An off-centre donor in a parabolic dot

The confinement has ω_x = 2, ω_y = 2 and ω_z = 4. In effective atomic units and without spin, H = ½p² + 2(x − 2)² + 2y² + 8z² − 1/r. Enclose E, the lowest level with even parity under y → −y and even parity under z → −z, in the 3D continuum.

Bounds, including intermediate ones, are rounded outwards (lower ones down, upper ones up). Gaps and percentages come from the printed numbers.

Expanded, H = H₀ − 1/r with H₀ = ½p² + 2ρ² + 8z² − 8x + 8, where ρ² = x² + y². Its normal modes have Ω = 2 along x; Ω = 2 along y; Ω = 4 along z. So its spectrum in the sector starts at E₀ = 4.

Dropping the harmonic terms leaves the Coulomb level n = 1, so E ≥ −1/2. Giving 0.215p² to the attraction puts its level n = 1 at −0.5/0.43. Then H₀ − 0.215p² starts at 4·√0.57 ≥ 3.0199. Together, E ≥ 1.8571. From above, the trial function e^(−λr) with nℓ, abs(m) = 1s, 0 has ⟨H⟩ = 0.5λ² − λ + 8 + 12/λ², and λ = 2.5 gives E ≤ 10.545.

To prove E ≥ ε, show that H − ε has no negative eigenvalue. For a share t of the kinetic energy, write H − ε = [t(p² + λ²)/2 − 1/r] + W. The bracket is diagonal in the Sturmians, which are Coulomb functions with the common exponent λ and ⟨1/r⟩ = 1. Its entries are tλn − 1, with n = radial nodes + ℓ + 1, so only the first few are negative. If W ≥ 0, then W ≥ WP(PWP)⁻¹PW for any projector P (Aronszajn), and with P on a few Sturmians that leaves a finite matrix. For one function φ, with w = ⟨s, Wφ⟩ on each Sturmian s, the determinant changes sign, so that one negative eigenvalue is lifted, if ⟨φ, Wφ⟩ + Σw²/(tλn − 1) < 0. Sturmians left out of a table have w = 0.

Take t = 0.16, λ = 3.5 and ε = 2.68. Then H₀ − 0.08p² starts at 4·√0.84 ≥ 3.6660. That is at least ε + tλ²/2 = 3.66, so W ≥ 0. For the single Sturmian φ with nℓ, abs(m) = 1s, 0,
  Wφ = [2.94/r − 0.805 + 2ρ² + 8z² − 8x]φ.
The table has each operator's element between s and φ at λ = 1. By scaling, w is their sum with the weights −0.805/3.5 = −0.23, 2/3.5³ ≈ 0.046647, 8/3.5³ ≈ 0.18659 and −8/3.5² ≈ −0.65306, plus 2.94 for s = φ.
s (nℓ, abs(m)) | overlap | ρ² | z² | x | w | tλn − 1 | w²/(tλn − 1)
1s, 0 | 1 | 2 | 1 | 0 | 2.990 | −0.44 | −20.32
2s, 0 | −√2/2 | −3√2 | −3√2/2 | 0 | −0.4311 | 0.12 | 1.549
2p, 1 | 0 | 0 | 0 | −√2 | 0.9236 | 0.12 | 7.109
3s, 0 | 0 | 2√3 | √3 | 0 | 0.4848 | 0.68 | 0.3456
3p, 1 | 0 | 0 | 0 | √2/2 | −0.4618 | 0.68 | 0.3136
3d, 0 | 0 | −√6 | √6 | 0 | 0.3428 | 0.68 | 0.1728
4s, 0 | 0 | −1 | −1/2 | 0 | −0.1399 | 1.24 | 0.016
4d, 0 | 0 | 1 | −1 | 0 | −0.1399 | 1.24 | 0.016
The last column and ⟨φ, Wφ⟩ = 2.990 add up to −7.8 < 0. That lifts the bracket's only negative entry, so E ≥ 2.68.

Now P takes all Sturmians with n ≤ N. The upper bound is Rayleigh–Ritz's in the same shells, with its own λ, and both are checked in interval arithmetic.
N | functions | λ | t | lower | upper | gap/binding | seconds, given λ
1 | 1 | 3.5 | 0.16 | 2.68 | 10.6 | 15 | 0.03
2 | 3 | 3 | 0.131 | 3.13 | 8.2 | 9.8 | 0.05
3 | 7 | 3 | 0.11 | 3.27 | 6.6 | 6.4 | 0.04
5 | 22 | 3 | 0.089 | 3.41 | 4.7 | 2.5 | 0.02
7 | 50 | 4 | 0.054 | 3.458 | 3.87 | 0.79 | 0.06
10 | 125 | 4 | 0.052 | 3.4785 | 3.535 | 0.11 | 0.2
14 | 308 | 5 | 0.03576 | 3.48082 | 3.4831 | 0.0044 | 2
17 | 525 | 6 | 0.02594 | 3.48085 | 3.48104 | 3.7e-4 | 6
The binding energy obeys 0.51896 ≤ E₀ − E ≤ 0.51915, and relative gaps use its lower end. The earlier lower bounds fall short of the best upper one by 767% (free atom), 313% (shared kinetic energy) and 154% (one-function projection). For a host like GaN (mass 0.22, permittivity 9.5) the energy unit is 66.3 meV, so this level lies about 34.4 meV below E₀.

Keeping only the lowest angular momenta, at N = 14 and the same λ, with t searched afresh:
max ℓ | its weight in ψ at N = 17 (uncertified) | lower | upper
0 | 0.1018 | 2.51 | 10.2
1 | 0.2338 | 2.99 | 7.9
2 | 0.2441 | 3.22 | 6.3
3 | 0.1843 | 3.34 | 5.2
4 | 0.1147 | 3.41 | 4.47

The best Ritz function's moments (uncertified), with the first trial's in brackets, are ⟨1/r⟩ ≈ 0.531 (2.50), ⟨x²⟩ ≈ 3.98 (0.160), ⟨y²⟩ ≈ 0.245 (0.160), ⟨z²⟩ ≈ 0.124 (0.160) and ⟨x⟩ ≈ 1.93 (0).

Other levels, bounded the same way:
sector | level | lower | upper | level − E ≥ | ≤
even in y, odd in z | 1 | 7.500 | 7.514 | 4.018 | 4.034
odd in y, even in z | 1 | 5.5174 | 5.5203 | 2.0363 | 2.0395
odd in y, odd in z | 1 | 9.532 | 9.545 | 6.050 | 6.065

Varying the offset, which leaves E₀ the same:
offset | binding at least | at most
0.2 | 1.92730 | 1.92731
1.2 | 0.96367 | 0.96373
2 | 0.51896 | 0.51915